Casimir bounds for a Heisenberg magnet in a field on an infinite decorated chain of three sites per cell

Site i has spin sᵢ and spin vector Sᵢ (ħ = 1). H is the sum of h over all shifts of the site numbers by multiples of 3. Enclose the ground-state energy per cell, e₀, for
  h = 2S₁·S₂ + 2S₁·S₃ + 2S₁·S₄ + S₂·S₄ + S₃·S₆ − 5(S₁ᶻ + S₂ᶻ + S₃ᶻ), with all spins 1/2

Bounds are rounded outwards (lower ones down, upper ones up). Percentages come from the rounded numbers as printed.

Giving each term its own lowest eigenvalue, e₀ ≥ −27/2. Larger blocks can do better, and the addition of angular momenta solves some of them. Translates of a term count as the same term.

If the spins of two groups of sites add up to p ≥ q, the scalar product of their spin vectors is at least −q(p + 1). Two groups of sites whose spins add up to p and q have, at total spin S, a scalar product of at least [S(S+1) − p(p+1) − q(q+1)]/2. When a block's field μ equals one of its allowed values of S, S(S+1)/2 − μS is least there. Allowing single bonds to take shares of the field, write h as the sum of the left sides in
  2(−S₂ᶻ) ≥ −1
  −S₃ᶻ ≥ −1/2
  2S₄·S₁ ≥ −2·(1/2)·(3/2) = −3/2
  S₄·S₂ − (S₂ + S₄)ᶻ ≥ (2 − 2·(3/4))/2 − 1 = −3/4
  2[S₁·S₂ − (S₁ + S₂)ᶻ] ≥ 2[(2 − 2·(3/4))/2 − 1] = −3/2
  2[S₁·S₃ − (S₁ + S₃)ᶻ] ≥ −3/2
  S₆·S₃ − (S₃ + S₆)ᶻ ≥ −3/4
The shared terms add up: −2 − 1 − 2 = −5 for S₂ᶻ; −1 − 2 − 1·2 = −5 for S₃ᶻ; −1 − 2 − 2 = −5 for S₁ᶻ. So e₀ ≥ −15/2 = −7.5.

Allowing stars (a site with some of its neighbours), write h as the sum of the left sides in
  (3/4)[S₄·S₁ − (S₁ + S₄)ᶻ] ≥ (3/4)[(2 − 2·(3/4))/2 − 1] = −9/16
  S₆·S₃ − (S₃ + S₆)ᶻ ≥ −3/4
  (11/24)S₄·(S₁ + S₇) ≥ −(11/24)·(1/2)·2 = −11/24
  (1/3)[S₄·(S₂ + S₅) − (3/2)(S₂ + S₄ + S₅)ᶻ] ≥ (1/3)[(15/4 − 3/4 − 2)/2 − 9/4] = −7/12
  (1/6)[S₄·(S₂ + S₆) − (3/2)(S₂ + S₄ + S₆)ᶻ] ≥ (1/6)[(15/4 − 3/4 − 2)/2 − 9/4] = −7/24
  (7/6)[S₁·(S₂ + S₃) − (3/2)(S₁ + S₂ + S₃)ᶻ] ≥ (7/6)[(15/4 − 3/4 − 2)/2 − 9/4] = −49/24
  (1/6)S₄·(S₁ + S₆ + S₇) ≥ −(1/6)·(1/2)·(5/2) = −5/24
  (1/2)[S₄·(S₂ + S₅ + S₆) − 2(S₂ + S₄ + S₅ + S₆)ᶻ] ≥ (1/2)[(6 − 3/4 − 15/4)/2 − 4] = −13/8
Here 3/4 + (11/24)·2 + (1/6)·2 = 2 for S₁·S₄; −(3/4)·2 − (1/3)·(3/2) − (1/6)·(3/2) − (7/6)·(3/2) − (1/2)·2 = −5 for S₁ᶻ; −1·2 − (1/6)·(3/2) − (7/6)·(3/2) − (1/2)·2 = −5 for S₃ᶻ; 1/3 + 1/6 + 1/2 = 1 for S₂·S₄; 1/3 + 7/6 + 1/2 = 2 for S₁·S₂; −(1/3)·3 − (1/6)·(3/2) − (7/6)·(3/2) − (1/2)·4 = −5 for S₂ᶻ; 1/6 + 7/6 + 1/6 + 1/2 = 2 for S₁·S₃. So e₀ ≥ −313/48 ≥ −6.5209.

Over all pairs of a group with total spin S, Σ Sᵢ·Sⱼ = [S(S+1) − Σ sᵢ(sᵢ+1)]/2. Allowing fully connected groups, write h as the sum of the left sides in
  (3/4)(−S₂ᶻ) ≥ −3/8
  (1/4)[S₄·S₁ − (S₁ + S₄)ᶻ] ≥ (1/4)[(2 − 2·(3/4))/2 − 1] = −3/16
  (1/2)[S₁·S₃ − (S₁ + S₃)ᶻ] ≥ (1/2)[(2 − 2·(3/4))/2 − 1] = −3/8
  S₆·S₃ − (S₃ + S₆)ᶻ ≥ −3/4
  (5/8)S₄·(S₁ + S₇) ≥ −(5/8)·(1/2)·2 = −5/8
  S₁·(S₂ + S₃) − (3/2)(S₁ + S₂ + S₃)ᶻ ≥ (15/4 − 3/4 − 2)/2 − 9/4 = −7/4
  (1/2)[S₄·(S₂ + S₅ + S₆) − 2(S₂ + S₄ + S₅ + S₆)ᶻ] ≥ −13/8
  (1/2)[S₁·S₂ + S₁·S₄ + S₂·S₄ − (3/2)(S₁ + S₂ + S₄)ᶻ] ≥ (1/2)[(15/4 − 3·(3/4))/2 − 9/4] = −3/4
Here −3/4 − 1·(3/2) − (1/2)·4 − (1/2)·(3/2) = −5 for S₂ᶻ; 1/4 + (5/8)·2 + 1/2 = 2 for S₁·S₄; −(1/4)·2 − 1/2 − 1·(3/2) − (1/2)·2 − (1/2)·3 = −5 for S₁ᶻ; 1/2 + 1 + 1/2 = 2 for S₁·S₃; −1/2 − 1·2 − 1·(3/2) − (1/2)·2 = −5 for S₃ᶻ; 1 + 1/2 + 1/2 = 2 for S₁·S₂; 1/2 + 1/2 = 1 for S₂·S₄. So e₀ ≥ −103/16 = −6.4375. Allowing bipartite blocks (two groups with every bond between them) gains nothing.

For an upper bound, take the state, repeated every six sites, with
  S₅ + S₆ + S₇ (spin 3/2) and S₄ coupled to spin 1 up, with scalar product −5/4 and ⟨S₄ᶻ⟩ = −1/4, ⟨S₅ᶻ⟩ = ⟨S₆ᶻ⟩ = ⟨S₇ᶻ⟩ = 5/12
  S₂ᶻ = S₃ᶻ = 1/2
In a group of sites at its largest spin p, Sᵢ acts as sᵢ/p times the group's spin, and an inner bond gives sᵢsⱼ. The moments follow from a rule: if spins p and q are coupled to total spin S with Sᶻ = S, the first has the mean z component [S(S+1) + p(p+1) − q(q+1)]/(2S + 2). A bond between separate factors of the state gives ⟨Sᵢᶻ⟩⟨Sⱼᶻ⟩. Two cells give e₀ ≤ [2·(5/12)·(1/2) + 2·(5/12)·(1/2) + 2·(5/12)·(−1/4) + (1/2)·(−1/4) + (1/2)·(5/12) + 2·(−5/12) + 2·(−5/12) + 2·(−5/12) + 1/4 + (5/12)·(1/2) − 5·2]/2 = −17/3 ≤ −5.6666.

Hence −6.4375 ≤ e₀ ≤ −5.6666, a gap of 14% of the trial energy's depth below the spectrum's mean (at 0). A ring of 12 sites gives −5.990 (uncertified).